Which solvable potential comes closest to a Coulomb potential with an exponential well?

In the continuum in three dimensions, H = −½∇² + V(r) in atomic units, with V(r) = −1/r − 2e^(−r). With n radial nodes, bound the levels (n = 0, ℓ = 1), (n = 1, ℓ = 0), (n = 1, ℓ = 1) and (n = 2, ℓ = 0) by pointwise comparison with solvable potentials. Errors, in brackets, are relative to the binding energy.

Bounds are rounded outwards (lower ones down, upper ones up). Errors and the gap come from the printed numbers.

Let U be V plus the centrifugal term. If U − W ≥ c everywhere, min–max puts each level above c plus W's level, and U − W ≤ c puts it below. Each c is proved in interval arithmetic, for rounded parameters. Only some of the forms tried are listed. On each side the last is the best, leaving aside any that barely improves on a simpler one. Errors are measured from the middle of the node count's interval.

For n = 0, ℓ = 1, U = −1/r − 2e^(−r) + 1/r², and a validated node count gives −0.2659 < E < −0.2658.
- The Pöschl–Teller form, W = ½[α²s(s − 1)/sinh²(αr) − α²b(b + 1) sech²(αr)], has the level ½[−α²(b − s − 2n)²] if b > s + 2n. With α = 0.59, s = 1.55 and b = 2.25: W = 0.148377625/sinh²(0.59r) − 1.272740625 sech²(0.59r) and U − W ≥ −0.2009, tightest at r ≈ 0.99 and 2.9. Adding ½[−(0.59·0.7)²] ≈ −0.0853 gives E ≥ −0.287 (8.0%).
- Pöschl–Teller, with α = 0.47, s = 2 and b = 3.27: W = 0.2209/sinh²(0.47r) − 1.542202305 sech²(0.47r) and U − W ≤ 0.0009, tightest at r ≈ 2.1 and ∞. Adding ½[−(0.47·1.27)²] ≈ −0.1781 gives E ≤ −0.177 (33%).
- The Kratzer form, W = ½[s(s − 1)/r² − b/r], has the level ½[−b²/(2n + 2s)²]. With s = 2.17 and b = 4.58: W = 1.26945/r² − 2.29/r and U − W ≤ 0.3095, tightest at r ≈ 2.3. Adding ½[−(4.58/4.34)²] ≈ −0.5568 gives E ≤ −0.247 (7.1%).
- The Eckart form, W = ½[s(s − 1)α²/sinh²(αr) − bα coth(αr)], has the level ½[−b²/(2n + 2s)² − α²(n + s)²] if b > 2α(n + s)². With α = 0.19, s = 2.23 and b = 5.07: W = 0.049509345/sinh²(0.19r) − 0.48165 coth(0.19r) and U − W ≤ 0.4819, tightest at r ≈ 0.76, 2.3 and ∞. Adding ½[−(5.07/4.46)² − 0.4237²] ≈ −0.73589 gives E ≤ −0.253 (4.8%).
The gap is 13%. This is how far the two best curves lie from U:
r | 0.82 | 1.5 | 2.5 | 3.9 | 5.9
probability inside r | 2% | 16% | 51% | 85% | 98%
Pöschl–Teller, below | 0.0169 | 0.0187 | 0.0028 | 0.0137 | 0.0589
Eckart, above | 0.0018 | 0.0082 | 0.0006 | 0.0235 | 0.0583

For n = 1, ℓ = 0, U = −1/r − 2e^(−r), and a validated node count gives −0.2174 < E < −0.2173.
- Pöschl–Teller, with α = 0.79, s = 0.67 and b = 2.98: W = −0.068994255/sinh²(0.79r) − 3.70103782 sech²(0.79r) and U − W ≥ −0.3037, tightest at r ≈ 0.21 and 2.9. Adding ½[−(0.79·0.31)²] ≈ −0.0300 gives E ≥ −0.334 (54%).
- Eckart, with α = 0.19, s = 1 and b = 4.15: W = −0.39425 coth(0.19r) and U − W ≥ 0.3075, tightest at r ≈ 1.5 and 7.8. Adding ½[−(4.15/4)² − 0.38²] ≈ −0.6104 gives E ≥ −0.303 (39%).
- Coulomb, with s = 1 and b = 2: W = −1/r and U − W ≤ 0, tightest at r = ∞. Adding ½[−(2/4)²] ≈ −0.1250 gives E ≤ −0.125 (42%).
- Kratzer, with s = 1.15 and b = 3.54: W = 0.08625/r² − 1.77/r and U − W ≤ 0.1527, tightest at r ≈ 3.6. Adding ½[−(3.54/4.3)²] ≈ −0.3389 gives E ≤ −0.186 (14%).

For n = 1, ℓ = 1, U = −1/r − 2e^(−r) + 1/r², and a validated node count gives −0.07705 < E < −0.07704.
- Kratzer, with s = 1.36 and b = 2.36: W = 0.2448/r² − 1.18/r and U − W ≥ 0, tightest at r ≈ 1.7 and ∞. Adding ½[−(2.36/4.72)²] ≈ −0.12500 gives E ≥ −0.1250 (62%).
- Pöschl–Teller, with α = 0.33, s = 1.19 and b = 3.48: W = 0.012311145/sinh²(0.33r) − 0.84889728 sech²(0.33r) and U − W ≥ −0.09341, tightest at r ≈ 1.1 and 7.7. Adding ½[−(0.33·0.29)²] ≈ −0.00458 gives E ≥ −0.0980 (27%).
- Eckart, with α = 0.17, s = 2 and b = 4.05: W = 0.0289/sinh²(0.17r) − 0.34425 coth(0.17r) and U − W ≥ 0.27314, tightest at r ≈ 9.0. Adding ½[−(4.05/6)² − 0.51²] ≈ −0.35786 gives E ≥ −0.0848 (10%).
- The oscillator form, W = ½[s(s − 1)/r² + b²r²], has the level ½[b(4n + 2s + 1)]. With s = 2 and b = 0.0109: W = 1/r² + 0.000059405r² and U − W ≤ −0.07374, tightest at r ≈ 20. Adding ½[0.0109·9] ≈ 0.04905 gives E ≤ −0.0246 (68%).
- Pöschl–Teller, with α = 0.053, s = 2 and b = 8.64: W = 0.002809/sinh²(0.053r) − 0.1169802432 sech²(0.053r) and U − W ≤ 0.00003, tightest at r ≈ 15 and ∞. Adding ½[−(0.053·4.64)²] ≈ −0.03024 gives E ≤ −0.0302 (61%).
- Coulomb, with s = 2 and b = 2: W = 1/r² − 1/r and U − W ≤ 0, tightest at r = ∞. Adding ½[−(2/6)²] ≈ −0.05556 gives E ≤ −0.0555 (28%).

For n = 2, ℓ = 0, U = −1/r − 2e^(−r), and a validated node count gives −0.07475 < E < −0.07474.
- Eckart, with α = 0.16, s = 1 and b = 4.01: W = −0.3208 coth(0.16r) and U − W ≥ 0.24756, tightest at r ≈ 1.4 and 9.2. Adding ½[−(4.01/6)² − 0.48²] ≈ −0.33853 gives E ≥ −0.0910 (22%).
- Coulomb, with s = 1 and b = 2: W = −1/r and U − W ≤ 0, tightest at r = ∞. Adding ½[−(2/6)²] ≈ −0.05556 gives E ≤ −0.0555 (26%).

By these comparisons, the step from (n = 0, ℓ = 1) up to (n = 1, ℓ = 0) is between −0.05 and 0.11, which leaves their order open.